Enclosing the natural occupation numbers of vinyl acetate

Vinyl acetate, C₄H₆O₂, has the SMILES C=COC(C)=O, whose order numbers its heavy atoms. Its heavy atoms are held planar, with these (x, y, z) in Å and their images under x → −x: C1 (0, 0.03, −2.55), C2 (0, 0.57, −1.34), O3 (0, −0.24, −0.22), C4 (0, 0.36, 1.01), C5 (0, −0.68, 2.10), O6 (0, 1.56, 1.17), H on C1 (0, −1.05, −2.70), H on C1 (0, 0.67, −3.43), H on C5 (0.88, −1.32, 2.01), H on C5 (0, −0.19, 3.07). The other hydrogens lie on the outer bisectors, with C–H = 1.09 Å. π means odd in x. Ĥ is the Coulomb Hamiltonian of 8 π electrons (38 more are frozen) in 7 orbitals: π₁² π₂² π₃² π₄² of Hartree–Fock (RHF) in cc-pVDZ, and the 3 virtual π combinations closest to the STO-3G space. Its rounded integrals define a finite-basis problem, not the continuum one. Energies are in mEh, with totals counted from E(RHF) = −304.703 Eh. The Fock levels are π₁ −662 (41% on O3), π₂ −575 (38% on C5), π₃ −498 (58% on O6), π₄ −361 (50% on C1), π₅ 233 (51% on C4), π₆ 305 (43% on C2) and π₇ 631 (49% on H). Percentages are uncertified weights of orbitals on atoms (all H together) and, below, of vectors in excitations i → a of the RHF determinant (only the largest are listed).

ψ is the lowest of 490 ¹A′ states (in Cs), and n₁ ≥ … ≥ n₇ are the eigenvalues of its spin-summed one-electron density matrix. Given sharp floors L under its energy and β under the next level, bound them from the energies E and occupations of trial states φ: the normalized Møller–Plesset wavefunctions through a given order. Bounds are rounded outwards. Widths are taken from the printed bounds; other table entries, intermediate steps and diagnostics use unrounded values.

As an exception, sums of occupations come from their rounded bounds. The margin (±) from Weyl's inequality is rounded up.

The second ¹A′ level (76% π₄ → π₅), rounded down, is β = 346. A verified Cholesky factorization of Ĥ − β plus a rank-one term proves that only ψ lies below it (this step needs the whole matrix, and is not timed below). A converged Temple bound gives L ≈ −57.134. By Eckart, the angle between φ and ψ has sin²θ ≤ (E − L)/(β − L). Half of any orbital's occupation is a probability, sin²α, and no measurement separates two states by more than their angle, so α moves by at most θ. By min–max this holds for each n_k.

Order 2 lies 2.2103 above L, so θ ≤ arcsin √(2.2103/403.134) ≈ 0.07412. Its n₅ = 0.0439 has α = 0.1487, so ψ's lies between 2 sin²(0.1487 − θ) and 2 sin²(0.1487 + θ), in [0.011, 0.098]. Its n₄ = 1.9572 has α = 1.4239, so ψ's lies between 2 sin²(1.4239 − θ) and 2 sin²(1.4239 + θ), in [1.903, 1.990]. Weyl's inequality with the trace distance gives only n₅ = 0.0439 ± 0.149, which does not even prove it positive. The last column divides by the uncertified true n₅ = 0.0674.
φ | dimension | ms to find φ | E − L | θ ≤ | true θ (uncertified) | n₄ of φ | of ψ | n₅ of φ | of ψ | width/n₅
RHF | 1 | <0.1 | 57.1 | 0.386 | 0.25 | 2 | [1.716, 2] | 0 | [0, 0.284] | 4.2
order 1 | 91 | 0.5 | 10.3 | 0.161 | 0.12 | 1.9797 | [1.866, 2] | 0.0210 | [0, 0.136] | 2.0
order 2 | 420 | 0.7 | 2.21 | 0.0742 | 0.055 | 1.9572 | [1.903, 1.990] | 0.0439 | [0.011, 0.098] | 1.3
order 3 | 490 | 0.9 | 0.496 | 0.0351 | 0.025 | 1.9443 | [1.918, 1.966] | 0.0570 | [0.035, 0.083] | 0.71
order 4 | 490 | 1 | 0.112 | 0.0167 | 0.012 | 1.9382 | [1.926, 1.950] | 0.0632 | [0.052, 0.076] | 0.36
order 6 | 490 | 1 | 0.00553 | 0.00371 | 0.0023 | 1.9346 | [1.9319, 1.9372] | 0.0669 | [0.0642, 0.0697] | 0.082
order 8 | 490 | 2 | 0.000226 | 0.000750 | 0.00043 | 1.9341 | [1.9335, 1.9347] | 0.0674 | [0.0668, 0.0680] | 0.018

With order 8's θ ≤ 0.000750:
occupation | φ's natural orbital | in φ | α | in ψ
n₁ | 60% π₁ | 1.99724 | 1.53367 | [1.99713, 1.99736]
n₂ | 73% π₂ | 1.98984 | 1.49946 | [1.98962, 1.99006]
n₃ | 80% π₃ | 1.95484 | 1.41995 | [1.95438, 1.95529]
n₄ | 91% π₄ | 1.93411 | 1.38828 | [1.9335, 1.9347]
n₅ | 65% π₆ | 0.06740 | 0.18462 | [0.0668, 0.0680]
n₆ | 64% π₅ | 0.04665 | 0.15332 | [0.04619, 0.04711]
n₇ | 99% π₇ | 0.00993 | 0.07051 | [0.00971, 0.01014]

The weak occupations, from n₅ on, add up to [0.1227, 0.1253], while 8 less the others gives [0.1225, 0.1254]. Between 0.02 and 1.98, a common rule for choosing active orbitals, lie n₃ to n₆, and provably no others. Lowering L by 0.1 would widen n₅ to [0.056, 0.080], by 1 to [0.036, 0.108] and by 10 to [0.001, 0.224].

Varying O3–C4 (moving its two sides rigidly), with new orbitals, order 8 gives:
O3–C4 | E − L | β − L | θ ≤ | n₄ of φ | of ψ | n₅ of φ | of ψ
1.20 Å | 0.000162 | 423 | 0.000619 | 1.9324 (π₄) | [1.93199, 1.93290] | 0.0686 (π₅) | [0.06810, 0.06901]
1.37 Å | 0.000226 | 403 | 0.000750 | 1.9341 (π₄) | [1.9335, 1.9347] | 0.0674 (π₆) | [0.0668, 0.0680]
1.50 Å | 0.000254 | 387 | 0.000810 | 1.9353 (π₄) | [1.9347, 1.9360] | 0.0664 (π₆) | [0.0658, 0.0670]
1.60 Å | 0.000266 | 377 | 0.000841 | 1.9362 (π₄) | [1.9356, 1.9369] | 0.0656 (π₆) | [0.0649, 0.0662]